Is ClHgBr linear or bent?

Let ρ be the departure of the Cl–Hg–Br angle of ClHgBr from 180°, in radians, and model the bend as motion in a whole plane with radius ρ. In cm⁻¹,

H = −0.188∇² + V, V = 10086ρ² − 2081ρ⁴ + 429ρ⁶.

V was fitted to MP2/def2-TZVPP energies along a relaxed scan to ρ = 0.8 (rms error 1 cm⁻¹), and K = 0.188 comes from the mass-weighted length of that path's inner part; the rounded numbers define H. Its levels E(n, ℓ) have n radial nodes and angular momentum ℓ. Bound γ = 1 − 4[E(0,1) − E(0,0)]/[E(1,0) − E(0,0)], which is −1 for a harmonic linear molecule and +1 for a rigidly bent one. All claims are about this model, not about experiment.

Bounds, including derived ones, are rounded outwards (lower ones down, upper ones up). Slacks come from the printed numbers.

V is lowest at 180°, with harmonic quantum 2√(0.188·10086) = 87.09. Put t = ρ². The uncertainty relation in sector ℓ is ⟨−∇²⟩⟨t⟩ ≥ (ℓ + 1)², so a line under V(t) gives a bound. V exceeds its tangent at t = b by (−2081 + 858b + 429t)(t − b)², which is nonnegative only for b ≥ 2.42. For ℓ = 0, b = 2.42541 gives −0.01 + 2√(0.188·7562.3674), so E(0,0) ≥ 75. For ℓ = 1, b = 2.42541 gives −0.01 + 4√(0.188·7562.3674), so E(0,1) ≥ 150. For ℓ = 2, b = 2.42541 gives −0.01 + 6√(0.188·7562.3674), so E(0,2) ≥ 226.

From above, the radial function ρ^p exp(−kt) has ⟨tʲ⟩ = (p + 1)…(p + j)/(2k)ʲ and kinetic energy 2Kk(1 + ℓ²/p), or 2Kk at ℓ = 0. For ℓ = 0, p = 0 and k = 116 give kinetic energy 43.61600 and ⟨V⟩ = 43.47414 − 0.07733 + 0.00021, so E(0,0) ≤ 87.0131. For ℓ = 1, p = 1 and k = 116 give kinetic energy 87.23200 and ⟨V⟩ = 86.94828 − 0.23198 + 0.00082, so E(0,1) ≤ 173.9492. For ℓ = 2, p = 2 and k = 115 give kinetic energy 129.72000 and ⟨V⟩ = 131.55652 − 0.47206 + 0.00212, so E(0,2) ≤ 260.8066.

Barta's bound, the least local energy Hψ/ψ of a nodeless radial function, can follow the shape of V. The function exp(−92.64t)(1 + 0.918t)^(−25) has local energy

(86.9237 + 166.397t + 1711.01t² − 330.767t³ − 966.065t⁴ + 361.529t⁵)/(1 + 0.918t)²,

which dips to 86.9237 at t = 0 and 88.5579 at t = 1.9. The table gives its minimum, checked by Sturm's theorem, and each bound's slack, which is its distance to the opposite bound in the last row of the final table, relative to the zero-point energy 87.01.

ℓ | Barta's function | bound | slack | slack of the tangent | slack from above
0 | exp(−92.64t)(1 + 0.918t)^(−25) | 86.923 | 0.10% | 14% | 0.00069%
1 | ρ exp(−85.31t)(1 + 0.506t)^(−60) | 173.925 | 0.026% | 28% | 0.0020%
2 | ρ² exp(−93.7t)(1 + 1.1t)^(−20) | 260.69 | 0.13% | 40% | 0.0019%

E(1,0) has a node, so Barta's bound does not reach it. Write V = −400 + 7724.75ρ² + (64 + 429ρ²)(ρ² − 2.5)², and replace the square of R = ρ² − 2.5 by RPR ≤ R², where P projects on N states of the oscillator in front (and likewise for ρR, with ρ times those states), as Bazley and Fox do. That lowers every level and leaves a finite matrix. With Ritz values from above, in N + 2 states:

N | E(0,0) | E(0,1) | E(0,2) | E(1,0) | γ | time
1 | [−159, 88] | [−84, 174] | [−8, 261] | [−19, 261] | no bound | 10 ms
2 | [4, 88] | [79, 174] | [154, 261] | [87, 261] | no bound | 10 ms
3 | [87.01214, 87.01250] | [173.9458, 173.9475] | [260.8001, 260.8050] | [166, 261] | [−3.5, −0.9] | 10 ms
4 | [87.012495, 87.012497] | [173.94746, 173.94747] | [260.80490, 260.80492] | [260.7214, 260.7275] | [−1.00186, −1.00178] | 10 ms
5 | [87.012496, 87.012497] | [173.94746, 173.94747] | [260.80491, 260.80492] | [260.72747, 260.72750] | [−1.00179, −1.00178] | 10 ms

So in this model ClHgBr is close to the linear limit. E(1,0) − E(0,2), which is zero for an oscillator, lies in [−0.077450, −0.077410].

Gaps and ratios use the printed bounds unless stated. Intermediate decimals and uncertified values are each rounded from full precision. The verdict uses the row N = 5.